Four strictly correlated electrons in a dot of 16 squares

In the continuous plane, the density ρ is constant on unit squares, listed with their lowest corners: A (2,0) 0.1, B (3,0) 0.1, C (4,0) 0.1, D (0,1) 0.2, E (1,1) 0.3, F (2,1) 0.2, G (3,1) 0.2, H (0,2) 0.3, J (1,2) 0.5, K (2,2) 0.4, L (3,2) 0.2, M (4,2) 0.1, P (0,3) 0.2, Q (1,3) 0.3, R (2,3) 0.5, Y (3,3) 0.3. Pairs at distance d repel with w = 1/d. V is the least mean repulsion of any plan, a joint distribution of the 4 positions with density ρ.

Bounds on V are rounded outwards (lower ones down, upper ones up). Gaps come from the printed numbers.

With ∫rρ = (8.7, 9.8) and ∫r²ρ ≈ 52.07, the mean d² of a pair is at most (2/3)(52.07 − 171.73/4) ≈ 6.09, which would need a fixed centre of mass. As w is falling and convex in d², V ≥ 2.431.

A plan on cell centres becomes a continuous one, with the same distances, when all particles slide together across their cells. This one gives V ≤ 3.045:
probability | cells | d² | repulsion, rounded
0.1 | AJLR | 5, 5, 9, 4, 2, 2 | 0.447 + 0.447 + 0.333 + 0.500 + 0.707 + 0.707 = 3.141
0.1 | BHKR | 13, 5, 10, 4, 5, 1 | 0.277 + 0.447 + 0.316 + 0.500 + 0.447 + 1.000 = 2.987
0.1 | CHKQ | 20, 8, 18, 4, 2, 2 | 0.224 + 0.354 + 0.236 + 0.500 + 0.707 + 0.707 = 2.728
0.2 | DGJR | 9, 2, 8, 5, 5, 2 | 0.333 + 0.707 + 0.354 + 0.447 + 0.447 + 0.707 = 2.995
0.1 | EHLR | 2, 5, 5, 9, 5, 2 | 0.707 + 0.447 + 0.447 + 0.333 + 0.447 + 0.707 = 3.088
0.1 | EKMQ | 2, 10, 4, 4, 2, 10 | 0.707 + 0.316 + 0.500 + 0.500 + 0.707 + 0.316 = 3.046
0.1 | EKQY | 2, 4, 8, 2, 2, 4 | 0.707 + 0.500 + 0.354 + 0.707 + 0.707 + 0.500 = 3.475
0.2 | FJPY | 2, 8, 5, 2, 5, 9 | 0.707 + 0.354 + 0.447 + 0.707 + 0.447 + 0.333 = 2.995

For a lower bound, take any plan and round each coordinate up or down at random, independently and without bias, to a mesh of spacing h. That adds a variance of h²/6 on average, so if w″ ≤ κ the repulsion rises by at most κh²/6 for each pair and axis, or 2κh² in all. Lowering 1/d to (3c² − d²)/(2c³) for d < c makes κ = 2/c³. Whatever the plan, each cell's weight goes equally to its corners, giving node occupations m. So for any potential u on the nodes, the rounded plan costs at least the mesh bound, Σmu + min(repulsion − Σu), minimized over all their configurations. For h = 1 and c = 2.3, with an optimal u rounded:
y = 0, x = 2, 3, 4, 5: m = 0.025, 0.05, 0.05, 0.025; u = 0.295, 0.274, 0.149, 0
y = 1, x = 0, 1, 2, 3, 4, 5: m = 0.05, 0.125, 0.15, 0.15, 0.1, 0.025; u = 0.275, 0.527, 0.65, 0.557, 0.333, 0.114
y = 2, x = 0, 1, 2, 3, 4, 5: m = 0.125, 0.325, 0.35, 0.25, 0.125, 0.025; u = 0.434, 0.756, 0.914, 0.792, 0.497, 0.184
y = 3, x = 0, 1, 2, 3, 4, 5: m = 0.125, 0.325, 0.425, 0.35, 0.15, 0.025; u = 0.437, 0.769, 0.918, 0.803, 0.504, 0.169
y = 4, x = 0, 1, 2, 3, 4: m = 0.05, 0.125, 0.2, 0.2, 0.075; u = 0.28, 0.549, 0.675, 0.589, 0.335
Rounded down, Σmu is 2.6260 and the minimum is −0.1281, with particles at (3, 0), (0, 2), (2, 3) and (3, 3).

Finer meshes, with upper bounds from sliding plans across cells of side h (the best of which stands for V in gap/V), give
h | nodes | c | mesh bound | 2κh², rounded up | V ≥ | V ≤ | gap/V | time
1 | 27 | 2.3 | 2.497 | 0.329 | 2.168 | 3.045 | 31% | 0.08 s
1/2 | 85 | 1.9 | 2.703 | 0.146 | 2.557 | 2.868 | 11% | 2 s

Averages over the finest plan (uncertified):
one electron in | the others' centre | nearest neighbour
A, around (2.5, 0.5) | (2.1, 3.0) | 2.1
B, around (3.5, 0.5) | (1.8, 2.9) | 2.4
C, around (4.5, 0.5) | (1.9, 2.7) | 2.7
D, around (0.5, 1.5) | (2.5, 2.8) | 1.8
E, around (1.5, 1.5) | (2.4, 2.8) | 1.6
F, around (2.5, 1.5) | (2.0, 2.9) | 1.7
G, around (3.5, 1.5) | (1.6, 2.8) | 2.0
H, around (0.5, 2.5) | (2.8, 2.5) | 1.6
J, around (1.5, 2.5) | (2.3, 2.4) | 1.5
K, around (2.5, 2.5) | (2.2, 2.4) | 1.6
L, around (3.5, 2.5) | (1.6, 2.5) | 1.7
M, around (4.5, 2.5) | (1.7, 2.6) | 2.3
P, around (0.5, 3.5) | (2.6, 2.3) | 1.8
Q, around (1.5, 3.5) | (2.5, 2.0) | 1.6
R, around (2.5, 3.5) | (2.1, 2.1) | 1.5
Y, around (3.5, 3.5) | (1.6, 2.2) | 1.8